Eight s and d bosons between the U(5), O(6) and SU(3) limits: the lowest L = 0 level

In the interacting boson model of a nucleus, eight bosons occupy one s and five d states. With n_d the number of d bosons, d̃_m = (−1)^m d_(−m) and T_k = [d† × d̃] coupled to rank k,
H = 30 n_d − Q·Q, Q = d†s + s†d̃ − 0.2 (√7/2) T₂,
in units of the quadrupole strength. Bound E, the lowest energy with angular momentum L = 0.

After allowing for any numerical error, bounds are rounded outwards (lower ones down, upper ones up), and gaps come from the printed numbers. In the pair matrices, diagonal elements are rounded down, and the others away from zero.

Q = 0.8 Q′ + 0.2 Q″ mixes generators of O(6) and SU(3), so Q·Q = 0.8 Q′·Q′ + 0.2 Q″·Q″ − 0.28 T₂·T₂. In the labels σ of O(6) and τ of O(5), Q′·Q′ = σ(σ + 4) − τ(τ + 3), while Q″·Q″ = C/2 − 3L(L + 1)/8 with the SU(3) Casimir C = λ² + μ² + λμ + 3λ + 3μ, and T₂·T₂ = [4n_d(n_d + 5) − 4τ(τ + 3) + L(L + 1)]/14. So at L = 0, H = f − 0.8 σ(σ + 4) − 0.1 C, with f = 30.4 n_d + 0.08 n_d² + 0.72 τ(τ + 3), and E is at least the sum of the parts' minima. This L allows τ = 0, 3, 6 with n_d = τ, τ + 2, …, and f is least at n_d = 0, τ = 0. With σ ≤ 8 and C ≤ 16·19 (at λ = 16, μ = 0), E ≥ 0 − 76.8 − 30.4 ≥ −107.20. The first two parts both conserve τ, and together are tridiagonal in n_d, since σ(σ + 4) = 8·12 − P†P with P = d̃·d̃ − s². At τ = 0 the diagonal is (−32, 16.32, 78.08, 153.28, 241.92) and the off-diagonal −0.8·(√560, √840, √648, √176), with no eigenvalue below −39.07. Next, τ = 3 has none below 40.12 and τ = 6 none below 148.47. So E ≥ −39.07 − 30.4 ≥ −69.47.

H is also a sum over 28 pairs, once one-body terms are shared among 7 partners. On the pair states (s², d²) of spin 0, (sd, d²) of spin 2 and d² of spin 4, the pair Hamiltonian, rounded so that its lowest eigenvalues can only fall, is [−1.4286, −4.4722; −4.4722, 8.1257], [1.4185, 0.7484; 0.7484, 8.2957] and 8.2257, with lowest eigenvalues ≥ −3.1953, 1.3379 and 8.2257. So E ≥ 28·(−3.1953) ≥ −89.47. Fixing ⟨L·L⟩ = 0 gives −65.84. That optimum is no state, since its unrounded moments give ⟨|d†s − s†d̃|²⟩ ≈ −10 and ⟨T₃·T₃⟩ ≈ −1.9.

Squares of one-body operators can't be negative, so they can be subtracted from H first, as can any multiple of L·L, which vanishes in this sector. The best choice, rounded, is O₁†·O₁ + 4.185 T₃·T₃ + 0.7318 L·L, with O₁ = −0.328 d†s + 1.177 s†d̃ + 0.218 (√7/2) T₂. The pair matrices become [−1.5823, −2.7457; −2.7457, 25.1108], [−1.8253, 0.4021; 0.4021, 2.678] and −1.8613, with lowest eigenvalues ≥ −1.8619, −1.861 and −1.8613. So E ≥ 28·(−1.8619) ≥ −52.14. Unrounded, the bound is −52.13. Reoptimized, it falls to −57.31 without the squares of rank 2 and −52.27 without T₃·T₃, while any other one kind can be left out to these digits.

The lowest L = 0 states of the three symmetry limits, and diagonalization (105 states), give upper bounds. The relaxations' moments are uncertified.
source | bound on E | ⟨n_d⟩ | ⟨n_d²⟩ | ⟨Q·Q⟩
U(5) vibrator | ≤ −39.99 | 0 | 0 | 40.00
O(6) γ-soft rotor | ≤ −3.21 | 3.11 | 12.06 | 96.55
SU(3) rotor | ≤ 59.40 | 4.98 | 26.80 | 89.94
diagonalization | ≤ −51.77 | 0.45 | 1.02 | 65.27
with squares (30 ms) | ≥ −52.13 | 0.49 | 1.12 | 66.69
pairs and L·L (20 ms) | ≥ −65.84 | 0.64 | 5.16 | 85.17
So −52.13 ≤ E ≤ −51.77, with the lower bound from the unrounded squares, which aren't printed. Relative to the quadrupole energy 65.27, the gaps are 85% for the separate Casimirs, 27% for the tridiagonal bound, 22% for pairs with ⟨L·L⟩ fixed and 0.55% with squares.

Two lower bounds and the upper bound, for even L up to 8:
L | tridiagonal | with squares | E ≤
0 | −69.47 | −52.13 | −51.77
2 | −46.17 | −46.38 | −30.86
4 | −18.33 | −32.61 | −5.22
6 | 13.71 | −10.96 | 24.74
8 | 49.69 | 18.58 | 58.68
E(2) − E(0) lies between 5.60 and 21.27, and the ratio [E(4) − E(0)]/[E(2) − E(0)] between 1.58 and 8.32.